Anharmonic zero-point energy of arsine

In dimensionless normal coordinates q ∈ ℝ⁶, without rotational and Coriolis terms, model arsine (SMILES [AsH3]) by H = Σωᵢ(pᵢ² + qᵢ²)/2 + V₃ + V₄ + 0.8Σqᵢ⁶, with pᵢ = −i∂ᵢ. In cm⁻¹, ω₁ = 2185 (As–H stretch), ω₂ = 2185 (As–H stretch), ω₃ = 2174 (As–H stretch), ω₄ = 1017 (bend), ω₅ = 1017 (bend) and ω₆ = 934 (bend), and

V₃ = −86q₁³ − 366(q₁²q₃ + q₂²q₃) + 257q₁q₂² − 41(q₁q₄q₆ + q₂q₅q₆) − 124q₃³ + 36(q₃q₄² + q₃q₅²) + 72q₃q₆²,
V₄ = 14(q₁⁴ + q₂⁴) + 25q₁³q₃ + 27q₁²q₂² + 54(q₁²q₃² + q₂²q₃²) − 15(q₁²q₄² + q₂²q₅²) − 30(q₁²q₅² + q₂²q₄²) − 24(q₁²q₆² + q₂²q₆² + q₃²q₆²) − 76q₁q₂²q₃ − 37q₁q₂q₅q₆ + 39(q₁q₃q₄q₆ + q₂q₃q₅q₆) + 9.3q₃⁴ − 19(q₃²q₄² + q₃²q₅²) − 0.2(q₄⁴ + q₅⁴) − 0.72(q₄²q₆² + q₅²q₆²).

These are the leading terms, rounded, of a fit to B3LYP/def2-TZVPP gradients (dropping the other terms can break the symmetry), and the sextic wall is added by hand. Bound the lowest eigenvalue E. All claims are about this model, not about experiment.

Bounds, including any figure marked "at least", are rounded outwards (lower ones down, upper ones up), and the threshold for t is rounded up. Widths and percentages come from the printed numbers.

The wall is needed. Without it, the potential along q = t(0, 0, 0, 1, 0, 0) is 508.5t² − 0.2t⁴, negative beyond t = 50.5, so a wave packet moved out there has arbitrarily low energy.

The harmonic ground state has energy 4756, plus ¾(28 + 9.3 − 0.4) + ¼(27 + 108 − 30 − 60 − 72 − 38 − 1.44) = 11.065 from V₄ and 9 from the wall. So E ≤ 4776.065. At second order, V₃'s mean slopes lower this by 0.5²/4370 + 480²/4348 = 52.99, and its three-quantum states by 15.94 (5.12 from q₁²q₃). The result, 4707.14, is no bound.

For polynomials Wᵢ(q), ‖(∂ᵢ + Wᵢ)ψ‖² ≥ 0 says that pᵢ² ≥ ∂ᵢWᵢ − Wᵢ². So E ≥ L if the potential plus Σωᵢ(∂ᵢWᵢ − Wᵢ²)/2 − L is a sum of squares. A semidefinite program finds W and Gram matrices of sizes 27, 23, 17 and 17, which are then made exact and checked. The slack is the distance from L to the best upper bound, 4710.14, relative to the 65.9 by which the harmonic state lies above that.

terms in Wᵢ | coefficients | L | slack | time
linear | 12 | 2570.8 | 3250% | 800 ms
linear, and qᵢ², qᵢ³ | 20 | 4165.1 | 827% | 400 ms
any quadratic (without qᵢ³) | 46 | 3840.4 | 1320% | 500 ms
cubic in qᵢ and one other mode | 78 | 4669.7 | 61% | 500 ms
any cubic | 134 | 4696.9 | 20% | 800 ms

Ritz's method gives E ≤ 4724.55 with up to 2 quanta (28 states), 4710.29 with up to 4 quanta (210 states), 4710.16 with up to 6 quanta (924 states) and 4710.14 with up to 10 quanta (8008 states).

The last certificate's largest terms are

W₁ ≈ 0.996q₁ − 0.112q₁q₃ − 0.038q₁² + 0.029q₂²
W₂ ≈ 0.998q₂ − 0.116q₂q₃ + 0.085q₁q₂ − 0.008q₅q₆
W₃ ≈ 0.995q₃ − 0.154 − 0.055q₃² − 0.051q₁²
W₄ ≈ 0.991q₄ + 0.02q₃q₄ − 0.018q₂²q₄ − 0.011q₁q₆
W₅ ≈ 0.99q₅ + 0.02q₃q₅ − 0.019q₁²q₅ − 0.01q₁q₂q₆
W₆ ≈ 0.983q₆ + 0.04q₃q₆ − 0.015q₁²q₆ + 0.014q₂q₃q₅

To first order, −366q₁²q₃ calls for 2·(−366)/6544 = −0.11 as the coefficient of q₁q₃ in W₁; the optimum has −0.11. The dual program is a relaxation: it minimizes the energy over moments of q that obey just these inequalities. The next table gives the fall in L when one Wᵢ alone is kept linear, and uncertified moments for linear W / cubic W / the best Ritz state.

mode | loss | ⟨q⟩ | ⟨q²⟩ | ⟨q⁴⟩
1 (2185) | 100 | −0.063 / 0.0003 / 0.0001 | 0.982 / 0.518 / 0.513 | 19.43 / 0.72 / 0.79
2 (2185) | 50 | 0 | 0.888 / 0.517 / 0.513 | 15.97 / 0.70 / 0.79
3 (2174) | 95 | 0.140 / 0.222 / 0.217 | 0.885 / 0.568 / 0.559 | 15.63 / 0.87 / 0.95
4 (1017) | 0.79 | 0 | 0.997 / 0.512 / 0.509 | 20.01 / 0.79 / 0.77
5 (1017) | 0.82 | 0 | 1.053 / 0.512 / 0.509 | 22.80 / 0.79 / 0.77
6 (934) | 0.84 | 0 | 1.167 / 0.511 / 0.509 | 27.62 / 0.79 / 0.77

Of the first row's slack, the second row (one-mode terms) removes 75%, and the fourth (those and pairs of modes) 98.1%. For this model of arsine, 4696.9 ≤ E ≤ 4710.14, a width of 0.28% of E. The harmonic value 4756 is too high by at least 45, and the second-order one is not excluded. With the wall raised from 0.8, the same methods give [4712, 4730] (width 18) at 2.4 and [4754, 4790] (width 36) at 8.

Gaps and ratios use the printed bounds unless stated. Intermediate decimals and uncertified values are each rounded from full precision, but the second-order result uses the printed terms. The final lower bound is the row 'any cubic', and needs its whole certificate, not just the terms printed.